Ranking 4 shapes of H₈⁷⁺

Shape I: Sites 1–8 are fixed at (0,4,1), (1,3,0), (1,5,2), (2,2,1), (3,3,2), (4,0,1), (4,2,3) and (5,1,2), in units of 2.2/√3.
Shape II: Sites 1–8 are fixed at (0,1,3), (1,0,2), (1,2,0), (2,1,1), (3,2,2), (4,1,3), (4,3,1) and (5,2,0), in units of 2.2/√3.
Shape III: Sites 1–8 are fixed at (0,1,3), (1,0,2), (1,2,0), (2,1,1), (2,3,3), (3,2,2), (3,4,0) and (4,3,1), in units of 2.2/√3.
Shape IV: Sites 1–8 are fixed at (0,2,1), (1,1,0), (1,3,2), (2,0,1), (2,4,1), (3,1,2), (3,3,0) and (4,2,1), in units of 2.2/√3.
Each site holds a proton. An electron in ℝ³ has H = −½Δ − Σ Zᵢ/rᵢ in atomic units, Zᵢ being the 8 charges and rᵢ its distances to them. How do I, II, III and IV rank by the ground energy E, and by E + U with the nuclear repulsion U?

Bounds are rounded outwards (lower ones down, upper ones up). Differences and the percentage come from the printed bounds.

First, each one's point group, its repulsion, and the upper bound from an atomic orbital exp(−Zᵢrᵢ) on the best site:
I (Ci): U = 7/2.2 + 8/√(38.72/3) + 4/√(53.24/3) + 3/√(91.96/3) + 2/√38.72 + 2/√(154.88/3) + 2/√(169.4/3) is in [7.765913, 7.765914]. Site 4 feels the potential 2/2.2 + 3/3.59 + 2/4.21 ≈ 2.22, and gives E ≤ −2.67.
II (Ci): U = 7/2.2 + 8/√(38.72/3) + 6/√(53.24/3) + 2/√(77.44/3) + 2/√(91.96/3) + 2/√38.72 + 1/√(169.4/3) is in [8.042272, 8.042273]. Site 4 feels the potential 3/2.2 + 3/3.59 + 1/4.21 ≈ 2.44, and gives E ≤ −2.87.
III (C₂): U = 7/2.2 + 10/√(38.72/3) + 7/√(53.24/3) + 1/√(91.96/3) + 2/√38.72 + 1/6.6 is in [8.280524, 8.280525]. Site 4 is as in II.
IV (D₂d): U = 8/2.2 + 10/√(38.72/3) + 8/√(53.24/3) + 2/√(77.44/3) is in [8.712551, 8.712552]. Site 2 feels the potential 2/2.2 + 3/3.59 + 2/4.21 ≈ 2.22, and gives E ≤ −2.67.

By Lieb's monotonicity theorem, E can't fall if none of the 28 distances shrinks.
E(III) ≤ E(II): sending III's sites 1–8 to II's 1, 2, 3, 4, 6, 5, 8, 7 stretches R₁₅ from 3.59 to 5.08, R₁₇ from 6.6 to 7.51, R₃₅ from 4.21 to 5.54 and R₃₇ from 3.59 to 5.08.

Write E = −k²/2. Relative to −½Δ + k²/2, each k/rᵢ has the eigenvalue 1/n on the nth shell of Sturmians (hydrogen orbitals with exponent k) about its site. Raising these to 1/(N+1) past shell N can only strengthen the attraction, and dropping them only weaken it, so finite matrices enclose E (Birman–Schwinger). The table has these enclosures, and how many of the 6 pairs they order.
N | I | II | III | IV | by E | by E+U | time
2 | [−5.59, −1.43] | [−5.59, −1.51] | [−5.59, −1.53] | [−5.59, −1.55] | 0 | 0 | 0.2 s
4 | [−3.27, −2.19] | [−3.36, −2.40] | [−3.37, −2.48] | [−3.33, −2.58] | 0 | 0 | 0.2 s
6 | [−2.94, −2.68] | [−3.11, −2.91] | [−3.14, −2.97] | [−3.12, −3.00] | 2 | 5 | 0.5 s
9 | [−2.888, −2.852] | [−3.071, −3.041] | [−3.106, −3.079] | [−3.089, −3.068] | 4 | 6 | 4.8 s

N = 9 leaves open II/IV, III/IV in E. The ground state is invariant under its point group, and the same shells give a floor ρ under the second invariant level. So an invariant Gaussian trial function with variance σ² has Temple's E ≥ ⟨H⟩ − σ²/(ρ − ⟨H⟩).
II: 452 functions (65 s) give E ≤ ⟨H⟩ ≤ −3.0600084 and σ² ≤ 3.26×10⁻⁵; with ρ = −2.47, E(II) ≥ −3.0600084 − 3.26×10⁻⁵/0.5900084 ≥ −3.060064.
III: 452 functions (58 s) give E ≤ ⟨H⟩ ≤ −3.0962882 and σ² ≤ 3.16×10⁻⁵; with ρ = −2.5, E(III) ≥ −3.0962882 − 3.16×10⁻⁵/0.5962882 ≥ −3.096342.
IV: 151 functions (30 s) give E ≤ ⟨H⟩ ≤ −3.0803541 and σ² ≤ 4.76×10⁻⁵; with ρ = −2.24, E(IV) ≥ −3.0803541 − 4.76×10⁻⁵/0.8403541 ≥ −3.080411.

With the best bounds above, the differences in E are IV − III in [0.01587, 0.01599], II − IV in [0.02029, 0.02041] and I − II in [0.172, 0.209]. So III < IV < II < I. The widest enclosure is 17% of the least difference between III and I, 0.2082882. Despite a smaller U, III binds the electron better than IV. The single orbitals wrongly put II below IV. The differences in E + U are II − I in [0.068, 0.105], III − II in [0.20191, 0.20203] and IV − III in [0.44790, 0.44802]. So I < II < III < IV.